Sums of squares for a spin-½ chain with XIZ, YYX and X terms

Each site n ∈ ℤ has a spin ½, with Pauli matrices Xₙ, Yₙ, Zₙ, and

H = Σₙ [−XₙZₙ₊₂ − 0.5 (YₙYₙ₊₁Xₙ₊₂ + Xₙ)].

Bound the ground-state energy per site, e, by writing H as a constant plus squares.

Bounds are rounded outwards (lower ones down, upper ones up), but values after ≈ are rounded to the nearest. Gaps come from the printed numbers.

Term by term, e ≥ −2. Anticommuting terms do better, with a term shared among its translates where that helps: (−X₁Z₃ − 0.25Y₂Y₃X₄ − 0.25Y₃Y₄X₅ − 0.5X₃)² = 1.375, so e ≥ −√1.375 ≥ −1.173.

A square A†A has a nonnegative mean, and a Pauli string's lies in [−1, 1]. Write ≃ for equality once summed over translates.
A = 12 − 6X₃ − 2Z₃ − 6X₁Z₃ − 4X₃Z₅ − 5Y₂Y₃X₄ has A†A = 261 + 24X₁ − 144X₃ − 48Z₃ + 48Z₅ − 144X₁Z₃ − 96X₃Z₅ − 120Y₂Y₃X₄ ≃ 261 − 120X₁ − 240X₁Z₃ − 120Y₁Y₂X₃.
The summand of H is then ≃ (1/240) A†A − 87/80, so e ≥ −87/80 ≈ −1.0875.

Matrix-product states of bond dimension χ give e ≤ −0.945 (χ = 2), −0.986 (χ = 4) and −0.989 (χ = 8 to 32). The best product state found has −0.880, which puts the correlation energy at about 0.109. Gaps to −0.989 below are fractions of that.

A semidefinite program finds the best squares built from all strings, of limited length, in a window of sites, with leftover terms of H bounded by their size:

most factors | most sites spanned | window | strings | e ≥ | gap | time
1 | 1 | 4 | 13 | −1.619 | 578% | 0.02 s
1 | 1 | 12 | 37 | −1.593 | 554% | 0.03 s
2 | 2 | 4 | 40 | −1.216 | 208% | 0.04 s
2 | 2 | 10 | 112 | −1.159 | 156% | 0.5 s
2 | 3 | 6 | 100 | −1.022 | 30% | 0.3 s
3 | 3 | 4 | 112 | −1.173 | 169% | 0.2 s
3 | 3 | 6 | 208 | −1.008 | 17% | 3 s
2 | 3 | 10 | 184 | −1.015 | 24% | 3 s

So −1.008 ≤ e ≤ −0.989. The lower bound comes from the row (3, 3, 6), by a separate certificate that is not printed. The row (2, 3, 6) falls from −1.022 to −1.080 when the squares may not use Yₙ anywhere, −1.060 without XₙXₙ₊₂, −1.055 without ZₙZₙ₊₂, −1.039 without YₙXₙ₊₂, −1.037 without Zₙ, −1.035 without YₙXₙ₊₁, −1.025 without Xₙ and −1.024 without YₙZₙ₊₁. Other strings, which it uses no more than these, were not tested.

uncertified mean | best row's optimum | trial state
XₙZₙ₊₂ | 0.593 | 0.555
YₙYₙ₊₁Xₙ₊₂ | 0.191 | 0.165
Xₙ | 0.639 | 0.704